Weighted cluster bounds for the Kondo–Heisenberg model on the triangular bilayer at n = 1

Spin-½ electrons move on an infinite two-dimensional lattice with sites A and B in each cell. Each site i also has a localized spin ½, labelled i′. Each cell's bonds, with the far end's cell offset in brackets, are of two types:
  α: A–A(1,0), B–B(1,0), A–A(0,1), B–B(0,1), A–A(1,1), B–B(1,1)
  β (between the layers): A–B
Each site has seven bonds.

  H = Σ_bonds [−t T_ij + J′ S_i′·S_j′] + Σ_sites J_K S_i·S_i′,

with T_ij = Σ_σ (c†_iσ c_jσ + h.c.), n_i = n_i↑ + n_i↓ and S_i the spin at i. Here t = 1, J′ = 2 and J_K = 1. There is n = 1 electron per site, and e is the ground-state energy per site. How well do clusters of 2 to 6 sites bound e from below?

Bounds are rounded outwards (lower ones down, upper ones up), and levels are rounded down unless marked “about”. Unless stated otherwise, gaps and percentages come from the printed numbers.

Single bonds. Sharing each site's terms equally among its bonds writes H as a sum of two-site operators h.
  α, 6 per cell: h = −T_12 + 2 S_1′·S_2′ + (1/7)(S_1·S_1′ + S_2·S_2′). With N = 0 to 4 electrons the lowest levels are −1.5, −15/28 − (1/14)√757 ≥ −2.5010, −3.5020, −15/28 − (1/14)√757 ≥ −2.5010 and −1.5.
  β, 1 per cell: the same h as α.
The minima add, so e ≥ [6 × (−3.502) − 3.502]/2 = −12.2570.

Upper bounds come from trial states. Uncorrelated sites, filled at random so as to minimize just the on-site terms, have energy −0.75. A Fermi sea among frozen local spins (hardly any net spin) gives e ≤ −3.1292. Separate strips holding 3/7 of the bonds, in matrix-product states of bond dimension 50, give e ≤ −2.5389. A gap is the distance from a lower bound to −3.1292, relative to the energy −0.75 + 3.1292 = 2.3792 gained over the uncorrelated sites.

Anderson's clusters. Averaging a ground state over the lattice's symmetries keeps its energy and gives equivalent terms equal means. All sites are equivalent. So if a cluster operator h has the same total coefficient, for each type of term, as one cell of H − μ Σ n_i, then 2e − 2μ = ⟨h⟩, which is at least the lowest level λ of h over all sectors of particle number and Sᶻ. Each bound has its own best μ, and a cluster's means refer to a mixture of the lowest states of h with the right density. The table gives the lower bound on e when each total is shared equally, and when the shares are optimized. Sites are named by position, so B10 is site B of cell (1,0).
row | sites | shape | bonds | largest sector | equal weights | optimized | gap | seconds
(a) | A00 B00 A01 | path | 1α 1β | 56 | −10.8627 | −10.6247 | 315% | <0.1
(b) | A00 B00 A01 B01 | 4-ring | 2α 2β | 346 | −10.5421 | −10.5421 | 312% | 0.1
(c) | A00 B00 A01 A11 | triangle, one dangling site | 3α 1β | 346 | −6.5557 | −5.5780 | 103% | 0.3
(d) | A00 B00 A01 B01 A11 | triangle, 4-ring | 4α 2β | 2252 | −6.3922 | −5.4693 | 98% | 2
(e) | A00 B00 A01 A10 A11 | two triangles, one dangling site | 5α 1β | 2252 | −5.8607 | −5.0712 | 82% | 3
(f) | A00 B00 A01 B01 A11 B11 | two triangles, three 4-rings | 6α 3β | 15184 | −5.3003 | −5.3003 | 91% | 30
Optimized, (e) with 5 sites beats every equal-weight row.

Number the sites as listed, from 1. Row (a) has bonds α 13, β 12. Its optimized weights, at μ = 0, round to
  h = −6 T_13 − T_12 + 1.38 S_1·S_1′ + 0.62 S_3·S_3′ + 12 S_1′·S_3′ + 2 S_1′·S_2′.
With 0, 1, 2, … electrons the lowest levels are about −9.07, −15.17, −21.249, −21.251, −21.249, −15.17, −9.07. The proved minimum gives e ≥ −21.2506/2 = −10.6253. A separate certificate, not shown, has less rounded coefficients, and its own minimum over all particle numbers gives −10.6247.

Row (c) has bonds α 13 14 34, β 12. Its optimized weights, at μ = 1.91, round to
  h = −4.5(T_13 + T_14)/2 − 1.5 T_34 − T_12 + 1.81 S_1·S_1′ + 0.19 S_2·S_2′ + 8.81(S_1′·S_3′ + S_1′·S_4′)/2 + 3.19 S_3′·S_4′ + 2 S_1′·S_2′ − 1.3 n_1 + 0.49 n_2 − 3.01(n_3 + n_4)/2.
The levels are about −3.92, −9.54, −14.965, −14.975, −14.980, −14.985, −14.984, −13.38, −11.56. The proved minimum gives e ≥ [−14.9848 + 1.91 × 2]/2 = −5.5824. A separate certificate with less rounded coefficients gives −5.5780.

Row (d) has bonds α 13 15 24 35, β 12 34. Its optimized weights, at μ = 2, round to
  h = −2.09 T_13 − 3.66(T_15 + T_35)/2 − 0.25 T_24 − (T_12 + T_34)/2 + 1.14(S_1·S_1′ + S_3·S_3′)/2 + 0.45(S_2·S_2′ + S_4·S_4′)/2 + 0.41 S_5·S_5′ + 3.83 S_1′·S_3′ + 7.61(S_1′·S_5′ + S_3′·S_5′)/2 + 0.56 S_2′·S_4′ + 2(S_1′·S_2′ + S_3′·S_4′)/2 − 3.14(n_1 + n_3)/2 + 0.48(n_2 + n_4)/2 − 1.34 n_5.
The levels are about −3.91, −9.30, −14.66, −14.88, −14.935, −14.940, −14.941, −14.55, −13.94, −12.93, −11.91. The proved minimum gives e ≥ [−14.9409 + 2 × 2]/2 ≥ −5.4705. A separate certificate with less rounded coefficients gives −5.4693.

Row (e) has bonds α 13 14 15 35 45, β 12. In its certificate, at μ = 0.5, h is the sum over rows of the coefficient times the average of the operators.
operators | equal share | mean at equal shares (uncertified) | optimized coefficient, rounded
T_ij on α bonds, total −6:
  T_13, T_14 | 2/5 | 0.77 | −2.8
  T_15 | 1/5 | 0.88 | −1.54
  T_35, T_45 | 2/5 | 1.11 | −1.66
S_i·S_i′, total 2:
  S_1·S_1′ | 1/5 | −0.02 | 1.74
  S_2·S_2′ | 1/5 | −0.03 | 0.04
  S_3·S_3′, S_4·S_4′ | 2/5 | −0.18 | 0
  S_5·S_5′ | 1/5 | −0.02 | 0.22
S_i′·S_j′ on α bonds, total 12:
  S_1′·S_3′, S_1′·S_4′ | 2/5 | −0.35 | 5.11
  S_1′·S_5′ | 1/5 | 0.18 | 3.99
  S_3′·S_5′, S_4′·S_5′ | 2/5 | −0.50 | 2.9
n_i, total −1:
  n_1 | 1/5 | 0.81 | −0.66
  n_2 | 1/5 | 1.60 | 0.38
  n_3, n_4 | 2/5 | 0.91 | 0
  n_5 | 1/5 | 0.77 | −0.72
The terms that leave no choice add −T_12 + 2 S_1′·S_2′.
The levels are about −3.62, −7.47, −11.112, −11.143, −11.143, −11.143, −11.142, −10.43, −9.65, −7.76, −5.62. The proved minimum gives e ≥ [−11.1430 + 0.5 × 2]/2 = −5.0715. A separate certificate with less rounded coefficients gives −5.0712. Equal weights let ⟨n_2⟩ exceed ⟨n_5⟩ by 0.83, and the optimum brings both to about 1.00.

Reweighting (e) gains 0.7895, or 29% of its gap at equal weights. By the unrounded bounds of separate runs, reweighting only S_i·S_i′ with S_i′·S_j′ gives 70% of that gain, only n_i gives 20% and only T_ij gives 8%. Reweighting all but S_i·S_i′ with S_i′·S_j′ gives 30%, all but n_i gives 78% and all but T_ij gives 89%.

The gap 1.9420 of (e) splits among the terms of H by the difference of their uncertified means:
term | coefficient per site | mean in the bound | in the best trial state | part of the gap
T_ij on α bonds | −3 | 0.8808 | 0.6080 | 0.818
T_ij on β bonds | −0.5 | 1.1622 | 0.5565 | 0.303
S_i·S_i′ | 1 | −0.0499 | −0.0270 | 0.023
S_i′·S_j′ on α bonds | 6 | −0.2310 | −0.1250 | 0.636
S_i′·S_j′ on β bonds | 1 | −0.4116 | −0.2500 | 0.162

Result: −5.0712 ≤ e ≤ −3.1292, a gap of 82%. The lower bound comes from the separate certificate for row (e).